Closed walks for free fermions on an infinite chain of corner-sharing squares

Each site has one fermion mode, and the number of particles is free. H is the sum of h over all shifts of the site numbers by multiples of 3. Enclose the ground-state energy per cell, e₀, for
  (a) h = (−3c₁†c₂ − 3c₁†c₃ − c₂†c₄ − c₃†c₄ + h.c.)
  (b) h = (−2c₁†c₂ − 2c₁†c₃ − c₂†c₄ − c₃†c₄ + h.c.)
  (c) h = (−c₁†c₂ − c₁†c₃ − c₂†c₄ − c₃†c₄ + h.c.)
  (d) h = (−c₁†c₂ − c₁†c₃ − 2c₂†c₄ − 2c₃†c₄ + h.c.) + c₁†c₁ − c₂†c₂ − c₃†c₃

Bounds, including intermediate ones, are rounded outwards (lower ones down, upper ones up). Percentages come from the rounded numbers as printed.

(a) Let T be the one-particle matrix, with traces per cell. Filling its negative levels gives e₀ = (tr T − S)/2, with S = tr |T|. S is bounded through the traces of powers of T, which are sums over closed walks. Here tr T = 0. Applied to each site's unit vector, T, T² and T³ give the nonzero amplitudes (with × marking repeats)
  site 1: {−3 ×2, −1 ×2}, {6 ×2, 20}, {−66 ×2, −38 ×2, −18 ×2, −6 ×2}
  site 2 (and 3, in another order): {−3, −1}, {3 ×4, 10 ×2}, {−66, −38, −18, −6}
Their squared norms add up to tr T² = 20 + 2·10 = 40, tr T⁴ = 472 + 2·236 = 944 and tr T⁶ = 12320 + 2·6160 = 24640. By Hölder's inequality, √((tr T²)³/tr T⁴) ≤ S ≤ √(n tr T²) for n sites. That is √(40³/944) ≤ S ≤ √(3·40), or 8.2338 ≤ S ≤ 10.9545.

By the rows' sums of absolute values, every level has a size x between 0 and 8. Sum over the levels a polynomial that is nonnegative there, and whose only odd power is x:
  (x − 3)²(8 − x)(x + 14) = −x⁴ + 139x² − 726x + 1008, so S ≤ (−944 + 139·40 + 1008·3)/726 = 3820/363 ≤ 10.5235
  (x² − 7x + 9)²(x² + 14x + 58) = x⁶ − 71x⁴ + 2203x² − 6174x + 4698, so S ≤ (24640 − 71·944 + 2203·40 + 4698·3)/6174 ≤ 9.6907
Finally, e₀ = −S/2.

Hence −4.8454 ≤ e₀ ≤ −4.1169, a gap of 18% of the upper bound's depth below the spectrum's mean (at 0). A grid of wavevectors gives −4.361 (uncertified).

(b) Here tr T = 0. Applied to each site's unit vector, T, T² and T³ give the nonzero amplitudes
  site 1: {−2 ×2, −1 ×2}, {4 ×2, 10}, {−24 ×2, −18 ×2, −8 ×2, −4 ×2}
  site 2 (and 3): {−2, −1}, {2 ×4, 5 ×2}, {−24, −18, −8, −4}
So tr T² = 10 + 2·5 = 20, tr T⁴ = 132 + 2·66 = 264 and tr T⁶ = 1960 + 2·980 = 3920. By Hölder's inequality, √(20³/264) ≤ S ≤ √(3·20), or 5.5048 ≤ S ≤ 7.7460.

Now x ≤ 6:
  (2x − 5)²(6 − x)(x + 11) = −4x⁴ + 339x² − 1445x + 1650, so S ≤ (−4·264 + 339·20 + 1650·3)/1445 ≤ 7.3869
  (x² − 5x + 4)²(x² + 10x + 29) = x⁶ − 38x⁴ + 573x² − 1000x + 464, so S ≤ (3920 − 38·264 + 573·20 + 464·3)/1000 = 6.74
Finally, e₀ = −S/2.

Hence −3.37 ≤ e₀ ≤ −2.7524, a gap of 22% of the upper bound's depth below the spectrum's mean (at 0). A grid of wavevectors gives −3.008.

(c) Here tr T = 0. Applied to each site's unit vector, T, T² and T³ give the nonzero amplitudes
  site 1: {−1 ×4}, {2 ×2, 4}, {−6 ×4, −2 ×4}
  site 2 (and 3): {−1 ×2}, {1 ×4, 2 ×2}, {−6 ×2, −2 ×2}
So tr T² = 4 + 2·2 = 8, tr T⁴ = 24 + 2·12 = 48 and tr T⁶ = 160 + 2·80 = 320. By Hölder's inequality, √(8³/48) ≤ S ≤ √(3·8), or 3.2659 ≤ S ≤ 4.8990.

Now x ≤ 4:
  (2x − 3)²(4 − x)(x + 7) = −4x⁴ + 139x² − 363x + 252, so S ≤ (−4·48 + 139·8 + 252·3)/363 = 1676/363 ≤ 4.6171
  (2x² − 7x + 4)²(4x² + 28x + 57) = 16x⁶ − 296x⁴ + 2201x² − 2744x + 912, so S ≤ (16·320 − 296·48 + 2201·8 + 912·3)/2744 = 201/49 ≤ 4.1021
  x(2x − 5)²(4 − x)(36x² + 324x + 845) = −144x⁶ + 4504x⁴ − 56325x² + 84500x, so S ≥ (144·320 − 4504·48 + 56325·8)/84500 = 5394/1625 ≥ 3.3193
Finally, e₀ = −S/2.

Hence −2.0511 ≤ e₀ ≤ −1.6596, a gap of 24% of the upper bound's depth below the spectrum's mean (at 0). A grid of wavevectors gives −1.801.

(d) Here tr T = −1. Applied to each site's unit vector, T, T² and T³ give the nonzero amplitudes
  site 1: {−2 ×2, −1 ×2, 1}, {4 ×2, 11}, {−26 ×2, −19 ×2, −8 ×2, −4 ×2, 4 ×2, 11}
  site 2 (and 3): {−2, −1 ×2}, {2 ×4, 5, 6}, {−26, −19, −8, −6, −5, −4, −2 ×4}
So tr T² = 11 + 2·6 = 23, tr T⁴ = 153 + 2·77 = 307 and tr T⁶ = 2387 + 2·1194 = 4775. By Hölder's inequality, √(23³/307) ≤ S ≤ √(3·23), or 6.2953 ≤ S ≤ 8.3067.

Now x ≤ 7:
  (2x − 5)²(7 − x)(x + 12) = −4x⁴ + 411x² − 1805x + 2100, so S ≤ (−4·307 + 411·23 + 2100·3)/1805 = 2905/361 ≤ 8.0471
  (x² − 6x + 8)²(x² + 12x + 44) = x⁶ − 48x⁴ + 1200x² − 3456x + 2816, so S ≤ (4775 − 48·307 + 1200·23 + 2816·3)/3456 ≤ 7.5484
Finally, e₀ = (−1 − S)/2.

Hence −4.2742 ≤ e₀ ≤ −3.6476, a gap of 20% of the upper bound's depth below the spectrum's mean (at −1/2). A grid of wavevectors gives −4.189.